Bounds on the spread of a 4e hole in nitrogen trifluoride

Nitrogen trifluoride, NF₃, has three equal bonds from N, spaced evenly about the z axis at the polar angle ∠FNz, one of them in the yz plane. It has N–F = 1.37 Å and ∠FNz = 64°. Ĥ is the Coulomb Hamiltonian of 12 electrons (22 more are frozen) in 9 orbitals: 4e⁴ 5e⁴ 1a₂² 6a₁² of Hartree–Fock (RHF) in cc-pVDZ, and the 3 virtual combinations closest to the STO-3G space. Its rounded integrals define a finite-basis problem, not the continuum one. Energies are in eV, with totals counted from E(RHF) = −352.552 Eh. The Fock levels are 4e −20.10 (98% on F), 5e −18.49 (98% on F), 1a₂ −18.48 (100% on F), 6a₁ −15.11 (52% on N), 6e 8.36 (62% on N) and 7a₁ 8.70 (52% on F). Percentages are uncertified weights of orbitals on sets of like atoms and, below, of vectors in excitations i → a of the RHF determinant (only the largest are listed).

ψ is the lowest of 1280 ¹A′ states (in Cs). An electron is suddenly removed from 4e. Bound the probability F(t) that the ion is left less than t above ψ, from k Lanczos steps on the normalized hole state. Their diagonal and off-diagonal elements a_k and b_k are fixed by its first 2k energy moments (ψ comes from an untimed, verified diagonalization). Bounds are rounded outwards. Widths are taken from the printed bounds; other table entries, intermediate steps and diagnostics use unrounded values.

The 4e spin orbital has occupation 0.9977, and its hole spreads over 3024 ²A″ states with mean a₁ = 20.041, against Koopmans' 20.10. The variance, b₁² = 5.129², is 17% 5e 6a₁ → 6e, 9.7% 4e 5e → 6e and 9.3% 5e 1a₂ → 7a₁. By Cantelli, F(12) ≤ 5.129²/(5.129² + 8.041²) ≈ 0.290 and F(36) ≥ 15.959²/(5.129² + 15.959²) ≈ 0.906.

With a₂ = 36.254 and b₂ = 8.785, the orthonormal polynomials at t = 24 are p₁ = 3.959/5.129 = 0.7719 and p₂ = (−12.254×0.7719 − 5.129)/8.785 = −1.6605. So a line at 24 can hold at most 1/(1 + 0.7719² + 1.6605²) ≈ 0.230. It does so when the Lanczos matrix is extended to 3×3 with the diagonal element 24 − 8.785×0.7719/(−1.6605) ≈ 28.1, which gives the rounded weights 0.7340 at 17.7, 0.2298 at 24 and 0.0363 at 42.7. By the Chebyshev–Markov–Stieltjes inequalities, its weight below t, without and with that line, encloses the true one: F(24) is in [0.733, 0.964]. No gap is needed.

The chain goes on with (a, b) = (51.9, 17.6), (67.0, 33.5), …, and 32 steps take 510 ms. The table bounds F(t), and its last row the most that any cell of a fine partition of the energy axis can hold:
t | k = 1 | k = 2 | k = 4 | k = 8 | k = 16 | k = 32
12 | [0, 0.290] | [0, 0.058] | [0, 0.006] | [0, 0.001] | [0, 0.001] | [0, 0.001]
16 | [0, 0.618] | [0, 0.319] | [0, 0.070] | [0, 0.018] | [0, 0.002] | [0, 0.001]
18 | [0, 0.864] | [0, 0.822] | [0, 0.735] | [0, 0.652] | [0.042, 0.337] | [0.094, 0.095]
20 | [0, 1] | [0.196, 0.953] | [0.642, 0.911] | [0.753, 0.896] | [0.866, 0.884] | [0.880, 0.881]
22 | [0.127, 1] | [0.572, 0.959] | [0.810, 0.916] | [0.834, 0.906] | [0.878, 0.886] | [0.880, 0.881]
24 | [0.373, 1] | [0.733, 0.964] | [0.848, 0.924] | [0.857, 0.916] | [0.879, 0.893] | [0.880, 0.888]
28 | [0.706, 1] | [0.843, 0.977] | [0.873, 0.950] | [0.880, 0.939] | [0.891, 0.923] | [0.901, 0.912]
36 | [0.906, 1] | [0.909, 1] | [0.923, 0.998] | [0.932, 0.996] | [0.948, 0.989] | [0.960, 0.978]
any one line | ≤ 1 | ≤ 0.94 | ≤ 0.90 | ≤ 0.88 | ≤ 0.80 | ≤ 0.79

Diagonalization (uncertified) finds the main lines 0.095 at 17.17 (79% 5e hole), 0.79 at 18.44 (76% 4e hole), 0.011 at 31.46 (17% 4e 5e → 6e) and 0.012 at 33.02 (26% 4e 5e → 6e). By k = 32, at least 21% of the 4e hole is provably outside its strongest line.

For each hole, the same bounds on F at a window's two ends bound the weight in it:
hole | occupation | a₁ | b₁ | k | heaviest Ritz line | window | weight in it
4e | 0.998 | 20.04 | 5.13 | 32 | 0.786 at 18.44 | 16 to 20 | [0.880, 0.881]
5e | 0.995 | 18.57 | 4.76 | 32 | 0.817 at 17.17 | 15 to 19 | [0.924, 0.925]
1a₂ | 0.998 | 18.37 | 5.71 | 32 | 0.903 at 16.61 | 15 to 19 | [0.902, 0.903]
6a₁ | 0.988 | 15.48 | 4.28 | 32 | 0.964 at 14.70 | 13 to 17 | [0.963, 0.965]